Covering a molecule with small reduced density matrices: 12 electrons in 8 orbitals of the triplet [O]O[O] with its O1–O2 and O2–O3 bonds stretched to 1.45 Å

The triplet O₃ (SMILES [O]O[O], with its heavy atoms numbered from the left), with its O1–O2 and O2–O3 bonds stretched from 1.26 to 1.45 Å. It lies in the yz plane. We keep 12 electrons in 8 atom-centred combinations of ROHF/6-31G orbitals of the triplet, and freeze the other 12. They are 1 = sp(O1→O2), 2 = sp(O2→O1), 3 = sp(O2), 4 = px(O2), 5 = px(O1), 6 = p(O3), 7 = p(O1), 8 = px(O3).

H = Σ h_pq E_pq + ½ Σ (pq|rs)(E_pq E_rs − δ_qr E_ps), where E_pq = a_p†a_q + b_p†b_q, and a and b annihilate up and down electrons. Our bounds are for this finite model, defined by these rounded integrals, with h_pq = h_qp, (pq|rs) = (qp|rs) = (rs|pq) and all others zero. Repulsion integrals under 3 were replaced by their mean field. All energies are in millihartree.
h11 = −5547, h22 = −6344, h33 = −6282, h44 = −5926, h55 = −5108, h66 = −4626, h77 = −5158, h88 = −4646, h12 = −304, h13 = −138, h16 = 2, h17 = 59, h23 = −350, h26 = −12, h27 = 57, h36 = 36, h37 = 83, h45 = −52, h48 = −37, h58 = 5, h67 = −6
(11|11) = 903, (11|22) = 466, (11|33) = 366, (11|44) = 381, (11|55) = 762, (11|66) = 212, (11|77) = 760, (11|88) = 211, (22|22) = 942, (22|33) = 751, (22|44) = 769, (22|55) = 384, (22|66) = 331, (22|77) = 386, (22|88) = 329, (33|33) = 913, (33|44) = 766, (33|55) = 318, (33|66) = 315, (33|77) = 324, (33|88) = 313, (44|44) = 815, (44|55) = 331, (44|66) = 330, (44|77) = 331, (44|88) = 334, (55|55) = 820, (55|66) = 194, (55|77) = 734, (55|88) = 193, (66|66) = 820, (66|77) = 208, (66|88) = 748, (77|77) = 813, (77|88) = 207, (88|88) = 845
(12|12) = 11, (13|13) = 5, (15|15) = 52, (17|17) = 52, (23|23) = 93, (24|24) = 59, (34|34) = 130, (57|57) = 41, (68|68) = 42
(11|13) = −36, (11|17) = −6, (11|23) = 59, (11|26) = −6, (11|27) = −9, (11|37) = 8, (22|12) = 6, (22|13) = 11, (22|17) = −8, (22|23) = 73, (22|26) = −14, (22|27) = −8, (22|36) = −3, (22|37) = −7, (22|48) = −6, (33|12) = −16, (33|13) = 19, (33|17) = −15, (33|23) = −31, (33|26) = −6, (33|27) = −7, (33|36) = 3, (33|37) = −3, (33|45) = −7, (33|48) = −7, (44|12) = −5, (44|13) = 16, (44|17) = −8, (44|23) = 24, (44|26) = −8, (44|27) = −6, (44|37) = −6, (44|45) = −6, (44|48) = −5, (55|12) = −6, (55|13) = −31, (55|17) = −6, (55|23) = 45, (55|26) = −4, (55|27) = −7, (55|37) = 10, (55|45) = −6, (66|13) = 11, (66|16) = 5, (66|17) = 4, (66|23) = −19, (66|26) = −6, (66|27) = 10, (66|36) = 6, (66|48) = −10, (77|12) = −7, (77|13) = −31, (77|17) = −7, (77|23) = 44, (77|26) = −4, (77|27) = −8, (77|37) = 12, (77|45) = −6, (88|13) = 11, (88|16) = 5, (88|17) = 4, (88|23) = −17, (88|26) = −5, (88|27) = 10, (88|36) = 6, (88|48) = −13
(12|23) = 12, (12|45) = 3, (13|23) = −11, (14|15) = 3, (14|24) = 3, (14|34) = 9, (15|24) = 9, (15|34) = 8, (15|35) = −3, (17|23) = −4, (17|37) = −3, (23|26) = −6, (23|27) = −4, (23|45) = 4, (23|48) = −3, (24|25) = 3, (24|34) = 38, (25|34) = 5, (28|34) = −3, (34|35) = −3, (34|38) = −3, (34|47) = −4

We want to raise a lower bound on the energy E of the lowest triplet by treating small clusters of orbitals exactly. Which clusters should they be, and how much does it matter that they agree where they overlap? The variational 2-RDM (two-electron reduced density matrix) lower bound, or bootstrap, is a semidefinite program. Its unknowns are the one- and two-body moments (expectation values), and it minimizes ⟨H⟩ under conditions that the true state meets. The moments that it finds, the minimizer, need not be those of any state. They can be taken real, and averaged over spin rotations and the changes of orbitals' signs that leave H unchanged. For an open shell, averaging over rotations makes the program smaller but the bound weaker. We start with the sum rules ⟨N⟩ = 12, ⟨E_pq N⟩ = 12⟨E_pq⟩ and ⟨S²⟩ = 2, and with ⟨O†O⟩ ≥ 0 for every O that removes two electrons (the P condition), adds two (Q) or moves one (G). At each step we try several further conditions, and keep the cheapest that gains at least nine tenths as much as the best.

For orbital 1, say, α1 = a1†a1, β1 = b1†b1, α1′ = 1 − α1, n1 = E11, m1 = 2 − n1, q1 = n1 − 1, S1 is its spin, and z1 and s1 project on zero and single occupation. A configuration lists the number of electrons in each orbital. The upper bound comes from a trial state, here the lowest triplet eigenvector, at −37720.734. Its main configurations, with their weights rounded down, are 11221221 53.1%, 02221221 15.8%, 20221221 11.5%, 02212221 4.9%, 11212221 4.2%, 11211222 3.1%. Numbers are computed in floating point unless they are called proved. Proved bounds are rounded outwards. Unproved energies and gains can be off by 1 in their last digit, as we round them so that they add up. Working uses the printed numbers, an expectation value given without working uses the unrounded moments, and a 0 may be a small number rounded.

Step 1. P, Q and G give −37732.324, which leaves a gap of 11.590. We show a few of the moments, rounded, in units of 10⁻⁴. We mostly pick ones that differ a lot from the trial state's, or that a test below depends on.
moment | meaning | trial state | minimizer
m6 | holes in p(O3) | 305 | 1354
q8 | excess electrons in px(O3) | 611 | 1753
s8 | px(O3) singly occupied | 9389 | 8242
m4q8 | holes in px(O2) times excess electrons in px(O3) | 610 | 1143
q2q8 | excess electrons in sp(O2→O1) times excess electrons in px(O3) | 168 | 596
S1·S8 | spin correlation of sp(O1→O2) and px(O3) | 121 | 217
E26 | an electron from p(O3) to sp(O2→O1) | 1483 | 1783
Against the trial state, the minimizer changes the terms of H that move no electrons by −7.82. Among the others, it saves most on moving an electron from p(O3) to sp(O2→O1) (−4.78), then an electron from sp(O2) to p(O1) (−2.95), then an electron from sp(O2) to sp(O2→O1) (−2.94).

Erdahl's T1 condition is ⟨O†O + OO†⟩ ≥ 0 for any sum O of products of three annihilators. The three-body terms cancel. T2 is like T1, but for products of a creator followed by two annihilators. The negative eigenvalues of the whole T1 matrix, over spin orbitals, add up to −838 in those units, with most weight on products of the orbitals 128 (15%), 127 (12%), 126 (10%) and 112 (9%). Those of T2 add up to −8690, led by 5†12 (4%), 1†12 (4%), 8†12 (4%) and 2†12 (3%).

To find the numbered tests, we scan thousands of simple inequalities at the minimizer, and pick a few that it breaks, favouring short ones with a large estimated gain.

(1) This tests the amplitude for moving an electron from p(O3) to sp(O1→O2) with the T2 operators u = a8†a1a2 and v = a8†a2a6, writing (u,v) for ⟨u†v + vu†⟩.
(u,u) = ⟨α1α2α8′ + α1′α2′α8⟩ = ⟨α8 + α1α2 − α1α8 − α2α8⟩ = 5876 + 376 − 2804 − 3450 = −2, which is already impossible
(v,v) = ⟨α2α6α8′ + α2′α6′α8⟩ = ⟨α2 − α2α6′ − α2α8 + α6′α8⟩ = 5740 − 558 − 3450 + 620 = 2352
(u,v) = ⟨−a1†a6α2 + a1†a6α8⟩ = −(−832) + (−479) = 353
For O = 7u − v, (O,O) = 49(−2) + 2352 − 14(353) = −2688, which is impossible. The trial state gives 3543.

(2) X = q5 + q8 − m4, the electrons in px(O2), px(O1) and px(O3) less 4, takes integer values, so X² ≥ X.
⟨X⟩ = ⟨q5 + q8 − m4⟩ = 1837 + 1753 − 1890 = 1700
⟨X²⟩ = ⟨2 + m4 + 2 z4 − s5 − s8 − 2 m4q5 − 2 m4q8 + 2 q5q8⟩ = 20000 + 1890 + 2(5) − 8136 − 8242 − 2(1379) − 2(1143) + 2(421) = 1320
⟨½X(X − 1)⟩ = ½(1320) − ½(1700) = −190, which is impossible. The trial state gives 10.7.

We can ask that a few orbitals have a positive reduced density matrix, with only the electron numbers and spins that the other orbitals can complete. Its higher moments are new unknowns, shared with any other condition on those orbitals.
A condition's cost is its number of Lagrange multipliers: one for an equation or inequality, and r(r + 1)/2 for each spin block with r rows, which makes 6304 for P, Q and G. Its least eigenvalue is that of its matrix at the current minimizer, in the moments' units, with a row for each distinct product of operators. Its gain is the rise in the bound when we add it and solve again. A density matrix has a row for each allowed state. Higher moments are chosen to make the least eigenvalue as large as possible, even where kept conditions share them.
We rank the small sets of orbitals by an estimate of their gain, and try the leading ones and a few others. Once we have kept two sets of four orbitals, we rank only sets of three, and try a set of four only if a test points to it or it was a runner-up in the last step.
condition | cost | least eigenvalue | gain
density matrix of {1,2,5} | 77 | −12 | 1.008
density matrix of {1,2,7} | 77 | −4.1 | 0.164
density matrix of {1,2,8} | 77 | −12 | 0.336
density matrix of {3,4,5} | 77 | 0.02 | 0.000
density matrix of {4,5,8} | 77 | −3.9 | 0.340
density matrix of {1,2,5,7} | 427 | −6.5 | 3.009
density matrix of {1,2,6,8} | 427 | −6.8 | 0.893
We keep the density matrix of {1,2,5,7}, and the gap falls to 8.581.

T2′ extends T2 by letting each of its two squares add its own single annihilators, on any of the same orbitals, to O. Braces limit O to some orbitals. Doublet or quartet limits O to that spin. An independent density matrix keeps its higher moments to itself, which matters only if it has two or more orbitals in common with another. Three-positivity is ⟨O†O⟩ ≥ 0 for every O with terms of degree one and three, with the three-body moments as new unknowns.
How much of that density matrix was needed? Each of these follows from it, and is tried in its place.
condition | cost | least eigenvalue | gain | part of its gain
T1 on {1,2,5,7} | 220 | 10 | 0.000 | 0%
quartet T2 on {1,2,5,7} | 300 | 15 | 0.000 | 0%
density matrices of {1,2,5}, {1,2,7}, {1,5,7} and {2,5,7} | 308 | −12 | 1.638 | 54%
independent density matrices of {1,2,5}, {1,2,7}, {1,5,7} and {2,5,7} | 308 | – | 1.451 | 48%
T2′ on {1,2,5,7} | 2928 | −78 | 1.019 | 34%
T1 on {1,2,5,7} plus T2′ on {1,2,5,7} | 3148 | – | 1.019 | 34%
three-positivity on {1,2,5,7} | 5732 | −71 | 2.824 | 94%

Step 2.
moment | meaning | trial state | minimizer
m6 | holes in p(O3) | 305 | 1694
q8 | excess electrons in px(O3) | 611 | 2081
s8 | px(O3) singly occupied | 9389 | 7914
q2m6 | excess electrons in sp(O2→O1) times holes in p(O3) | 222 | 717
E26 | an electron from p(O3) to sp(O2→O1) | 1483 | 1902

(3) X = m3 + q5 + q8 − m4 takes integer values, so X² ≥ X.
⟨X⟩ = ⟨m3 + q5 + q8 − m4⟩ = 152 + 1809 + 2081 − 1938 = 2104
⟨X²⟩ = ⟨2 + m3 + m4 + 2 z3 + 2 z4 − s5 − s8 − 2 m3m4 + 2 m3q5 + 2 m3q8 − 2 m4q5 − 2 m4q8 + 2 q5q8⟩ = 20000 + 152 + 1938 + 2(12) + 2(6) − 8160 − 7914 − 2(49) + 2(65) + 2(82) − 2(1427) − 2(1242) + 2(492) = 1894
⟨½X(X − 1)⟩ = ½(1894) − ½(2104) = −105, which is impossible. The trial state gives 19.3.

(4) X = β1 + β2 − β6′ − α7′ − β7′ takes integer values, so X(X − 1) ≥ 0.
⟨½X(X − 1)⟩ = ⟨β6′ + α7′ + β7′ + β1β2 − β1β6′ − β1α7′ − β1β7′ − β2β6′ − β2α7′ − β2β7′ + β6′α7′ + β6′β7′ + α7′β7′⟩ = 847 + 425 + 425 + 398 − 504 − 264 − 251 − 690 − 260 − 311 + 34 + 56 + 29 = −66, which is impossible. The trial state gives 57.

condition | cost | least eigenvalue | gain if independent | gain
density matrix of {1,2,3} | 77 | 0.01 | 0.000 | 0.091
density matrix of {1,2,4} | 77 | −0.24 | 0.005 | 0.006
density matrix of {1,2,8} | 77 | −15 | 0.436 | 0.437
density matrix of {1,5,6} | 77 | 0.01 | 0.000 | 0.000
density matrix of {1,2,6,7} | 427 | −3.2 | 0.532 | 1.165
density matrix of {1,2,6,8} | 427 | −7.4 | 1.031 | 1.569
density matrix of {1,2,7,8} | 427 | −5.8 | 0.573 | 0.587
density matrix of {3,4,5,8} | 427 | −2.9 | – | 0.446
We keep the density matrix of {1,2,6,8}, and the gap falls to 7.012.

Step 3.
moment | meaning | trial state | minimizer
m6 | holes in p(O3) | 305 | 1312
q8 | excess electrons in px(O3) | 611 | 1705
s8 | px(O3) singly occupied | 9389 | 8293
E26 | an electron from p(O3) to sp(O2→O1) | 1483 | 1827
E73 | an electron from sp(O2) to p(O1) | −53 | −212

The negative eigenvalues of T1 add up to −340, led by 126 (28%), 124 (15%), 114 (11%) and 112 (7%). Those of T2 add up to −4245, led by 8†12 (5%), 5†12 (4%), 2†12 (2%) and 4†12 (2%).

condition | cost | least eigenvalue | gain if independent | gain
density matrix of {1,2,3} | 77 | 0 | 0.000 | 0.016
density matrix of {1,2,4} | 77 | −0.26 | 0.006 | 0.007
density matrix of {3,5,8} | 77 | 0.01 | – | 0.000
density matrix of {4,5,6} | 77 | −1.7 | – | 0.007
density matrix of {1,2,6,7} | 427 | −3.1 | 0.388 | 0.602
We keep the density matrix of {1,2,6,7}, and the gap falls to 6.410.

In one more step we solve with 5 conditions, but the one that we would keep narrows the gap by under 1%. We stop without it.

These three additions cost 1281. Leaving out each addition in turn would lose 3.227, 1.006 and 0.602. For comparison, P, Q and G would leave 10.475 with all of T1 at a cost of 15792, or 0.742 with all of T2′ at a cost of 164856.

For the member of the multiplet with Sz = S, which S₊ annihilates, instead of the average over rotations, P, Q and G alone would cost 18200 and leave an energy gap of 4.316.

For the conditions that we kept, the Lagrange multipliers write H as a constant plus terms with nonnegative expectation values (a sum-of-squares certificate, too long to print). Rounding them and the trial state, checking in exact arithmetic and rounding the result outwards proves −37727.144 ≤ E ≤ −37720.734.
Evaluating the certificate in the trial state shows where the remaining gap is, rounded so as to add up: 0.179 in P, 1.753 in Q, 2.975 in G, 0.575 in the density matrix of {1,2,5,7}, 0.576 in the density matrix of {1,2,6,8} and 0.352 in the density matrix of {1,2,6,7}.